Torsional levels of cyclopropylbenzene

Let φ be the H–C–C–C dihedral angle of cyclopropylbenzene (SMILES c1ccc(C2CC2)cc1). In cm⁻¹, on 2π-periodic functions,

H = −F d²/dφ² + V, F = 0.651, V = 282 − 145 cos 2φ − 108 cos 4φ − 26 cos 6φ − 3 cos 8φ.

V was fitted to MP2/def2-TZVP energies along a relaxed scan (rms error 0.5 cm⁻¹), and F to the inverse reduced moment of inertia; the rounded numbers define H. Let E₀ < E₁ < … be the levels whose states are even in φ and have period π. Bound the ground level E₀ and the spacings above it, and find what they prove about the shape of cyclopropylbenzene. All claims are about this model, not about experiment.

Bounds, including derived ones, the tabulated min U and any figure marked "at least" or "at most", are rounded outwards (lower ones down, upper ones up). Percentages come from the printed numbers.

Between 0° and 90°, V peaks at 51° (393.5). The well at 0° has V = 0.000 and V″ = 3436.00, so its harmonic quantum is √(2·0.651·3436.00) = 66.886 and its harmonic ground level 33.443. The well at 90° has V = 342.000 and V″ = 404.000, so its harmonic quantum is √(2·0.651·404.000) = 22.935 and its harmonic ground level 353.468.

For any S(φ), Barta's inequality with exp S gives E₀ ≥ min U, where U = V − 0.651(S″ + S′²). A cosine series S makes U a polynomial in cos 2φ, whose minimum is checked by Sturm's theorem.

S = 11.66 cos 2φ gives U ≈ 104.99 − 114.64 cos 2φ + 69.01 cos 4φ − 26.00 cos 6φ − 3.00 cos 8φ, with the minima 30.36 at 0° and 30.71 at 41°.

S = 10.76942 cos 2φ + 0.43074 cos 4φ gives a U with the minima 32.53016 at 0° and 32.53027 at 10°.

S = 11.475162 cos 2φ + 0.1474217 cos 4φ + 0.0476537 cos 6φ gives a U with the minima 32.533633 at 4° and 32.533635 at 14°.

cosines in S | best min U found | distance to the upper bound 32.533758, relative to the zero-point energy 32.5 | time
1 | 30.3 | 6.9% | 100 ms
2 | 32.5301 | 0.011% | 100 ms
3 | 32.53363 | 0.00039% | 200 ms

Excited levels need another argument. Keep cos mφ for even m ≤ M. Within the omitted waves H ≥ 0.651m², and only the first 4 of them couple back, so a finite matrix bounds every level from below. That floor passes E₄ only from m ≈ √(353.0/0.651) = 23.3. The upper ends are Ritz values, and the results after this table use M = 44. Rows that would repeat the one above are left out.

M | E₀ | E₄ | time
12 | [26.2, 34.6] | [219, 391] | 7 ms
16 | [32.20, 32.77] | [311, 383] | 9 ms
20 | [32.520, 32.550] | [353.0, 360.1] | 10 ms
24 | [32.5333, 32.5345] | [353.0097, 353.0159] | 9 ms
28 | [32.533749, 32.533777] | [353.01261, 353.01300] | 10 ms
32 | [32.533757, 32.533758] | [353.012795, 353.012810] | 10 ms
36 | [32.533757, 32.533758] | [353.012800, 353.012801] | 20 ms

In this table Barta's bound with 3 cosines is passed at M = 28. The lowest harmonic level, 33.443, is too high by at least 0.90.

With E₁ in [154.9742, 154.9743], the spacing E₁ − E₀ is 122.44 to 122.45. The same truncation works in the other sectors, where the bounds are subtracted before rounding. Among sin mφ with even m, the lowest level is 63.173 to 63.174 above E₀. Among cos mφ with odd m, the lowest level is at most 3×10⁻¹⁰ above E₀. Among sin mφ with odd m, the lowest level is 63.173 to 63.174 above E₀. E₀ is about 361.0 below the lowest peak, at 51°.

Which levels belong to the well at 90°? A Ritz vector's residual, over the certified distance to the neighbouring levels, bounds the error in any probability (Davis–Kahan), here by 0.002. The weights from 51° to 90°, with its symmetric images, are:

level | energy | weight
E₀ | [32.533757, 32.533758] | ≤ 0.001
E₁ | [154.9742, 154.9743] | ≤ 0.001
E₂ | [260.6261, 260.6262] | ≤ 0.001
E₃ | [345.7884, 345.7885] | ≤ 0.004
E₄ | [353.012800, 353.012801] | ≥ 0.999

So E₄ is the first of these levels to lie mostly in that range, and it is below the well's rim, 393.5. That conformer of cyclopropylbenzene is 320.47 to 320.48 cm⁻¹ above the ground level. Against the well at 0°, the minima alone would say 342.00, and the harmonic levels 320.03.

Gaps and ratios use the printed bounds unless stated. Intermediate decimals and uncertified values are each rounded from full precision, but the harmonic levels and the differences between wells use the printed ones.